Bottom of the lowest band, from local energies, in a body-centred tetragonal lattice with space group I4₁/a

A particle in the infinite continuum has H = −∇² + V, where

V = −0.2 C₁ − 0.05 C₂
C₁ = cos x cos z + sin y sin z
C₂ = sin(2x + y) sin z − cos(x − 2y) cos z

The coordinates are the phases bᵢ·r of the conventional cell's reciprocal basis, so ∇² = ∂x² + ∂y² + 0.25∂z², with energies in units of ħ²b₁²/2m. Reciprocal vectors G = (h, j, l) have integer entries with h + j + l even, and |G|² = h² + j² + 0.25l². Bound the least energy E₀, which is measured from V's mean.

Bounds are rounded outwards (lower ones down, upper ones up). Percentages come from the printed numbers.

Term by term V ≥ −(0.2×2 + 0.05×2) = −0.5, and subdividing the cell proves V ≥ v = −0.354. To improve on E₀ ≥ −0.354, write H = (∇ + ∇S)†·(∇ + ∇S) + ε, with S real and periodic. Here ε = V + ∇²S − |∇S|² is the local energy of exp(−S). The first term is nonnegative and annihilates exp(−S), so min ε ≤ E₀ ≤ max ε (Barta).

Build S from C₁ and C₂. Each symmetrized wave C below has −∇²C = tC, so its coefficient in ∇Cᵢ·∇Cⱼ is that in CᵢCⱼ times (tᵢ + tⱼ − t)/2.

wave | t | size at most
C₁ | 1.25 | 2
C₂ | 5.25 | 2
C₃ = cos x sin y sin 2z | 3 | 1
C₄ = cos 2x − cos 2y | 4 | 2
C₅ = cos 2x cos 2z + cos 2y cos 2z | 5 | 2
C₆ = cos 2x cos 2y | 8 | 1
C₇ = sin 2x sin 2y cos 2z | 9 | 1
C₈ = sin(3x + y) sin 2z + sin(x − 3y) sin 2z | 11 | 2
C₉ = sin(3x − y) sin 2z + sin(x + 3y) sin 2z | 11 | 2
C₁₀ = cos(4x + 2y) − cos(2x − 4y) | 20 | 2
C₁₁ = cos(4x + 2y) cos 2z + cos(2x − 4y) cos 2z | 21 | 2

C₁² = 1/2 + C₃ + (1/4) C₄ + (1/4) C₅, so |∇C₁|² = 5/8 − (1/4) C₃ − (3/16) C₄ − (5/16) C₅
C₁C₂ = (1/2) C₃ + (1/4) C₄ − (1/4) C₅ − (1/2) C₆ − (1/2) C₇ + (1/4) C₈, so ∇C₁·∇C₂ = (7/8) C₃ + (5/16) C₄ − (3/16) C₅ + (3/8) C₆ + (5/8) C₇ − (9/16) C₈
C₂² = 1/2 − (1/2) C₉ − (1/4) C₁₀ + (1/4) C₁₁, so |∇C₂|² = 21/8 + (1/8) C₉ + (19/16) C₁₀ − (21/16) C₁₁

For S = s₁C₁ + s₂C₂, ε has mean −0.625 s₁² − 2.625 s₂², and its terms include C₁ times −0.2 − 1.25 s₁ and C₂ times −0.05 − 5.25 s₂.

The coefficients −0.16 and −1/105 would make ∇²S cancel V. Tuned for a term-by-term estimate, S = −0.16 C₁ − 0.01 C₂ gives
ε = −0.0162625 + 0.0025 C₂ + 0.0036 C₃ + 0.0038 C₄ + 0.0086 C₅ − 0.0012 C₆ − 0.002 C₇ + 0.0018 C₈ − 0.0000125 C₉ − 0.00011875 C₁₀ + 0.00013125 C₁₁.
The waves add up to at most 0.04073 in size, so E₀ ≥ −0.0570.

Tuned for the true minimum, S = −0.15 C₁ − 0.009 C₂ gives
ε = −0.014275125 − 0.0125 C₁ − 0.00275 C₂ + 0.0032625 C₃ + 0.003375 C₄ + 0.0075375 C₅ − 0.0010125 C₆ − 0.0016875 C₇ + 0.00151875 C₈ − 0.000010125 C₉ − 0.0000961875 C₁₀ + 0.0001063125 C₁₁.
At (0, 0, π/2), ε ≈ −0.0306, and subdivision proves −0.0338 ≤ ε ≤ 0.022 everywhere.

Since min ε is concave in S, it can be maximized numerically, and then proved by subdivision. The listed waves join S in order of their terms' sizes in the last ε above. The shortfall is measured from the upper end of −0.01612043 ≤ E₀ ≤ −0.01612042, which Ritz's method and a Schur complement give in 480 fully symmetric functions (the ground state is positive, so it has that symmetry).

waves in S | rounded coefficients of C₁, C₂ | E₀ ≥ | relative shortfall | time
C₁ and C₂ | −0.15, −0.009 | −0.0333 | 107% | 71 ms
+ C₄, C₅ | −0.16, −0.009 | −0.0198 | 23% | 0.3 s
+ C₃, C₇, C₈ | −0.16, −0.009 | −0.0176 | 9.2% | 1.1 s
+ C₆, C₉, C₁₀, C₁₁ | −0.16, −0.009 | −0.01697 | 5.3% | 1.7 s
+ 11 more from the previous row's ε | −0.16, −0.010 | −0.016185 | 0.40% | 0.9 s
+ 22 more from the previous row's ε | −0.16, −0.010 | −0.0161262 | 0.036% | 2.1 s

The dual of the first row minimizes the energy over densities subject only to the uncertainty relation ⟨−∇²⟩ ≥ (25/64) ⟨C₁⟩²/⟨5/8 − (1/4) C₃ − (3/16) C₄ − (5/16) C₅⟩ and those for other mixtures of C₁ and C₂. These means are uncertified:

mean of | relaxed density | ground state
C₁ | 0.30 | 0.16
C₂ | 0.066 | 0.010
−∇² | 0.030 | 0.016

Second-order perturbation theory gives −0.2²×(1/2)/1.25 − 0.05²×(1/2)/5.25 ≈ −0.016238, which is provably too low, by about 0.73% of |E₀|.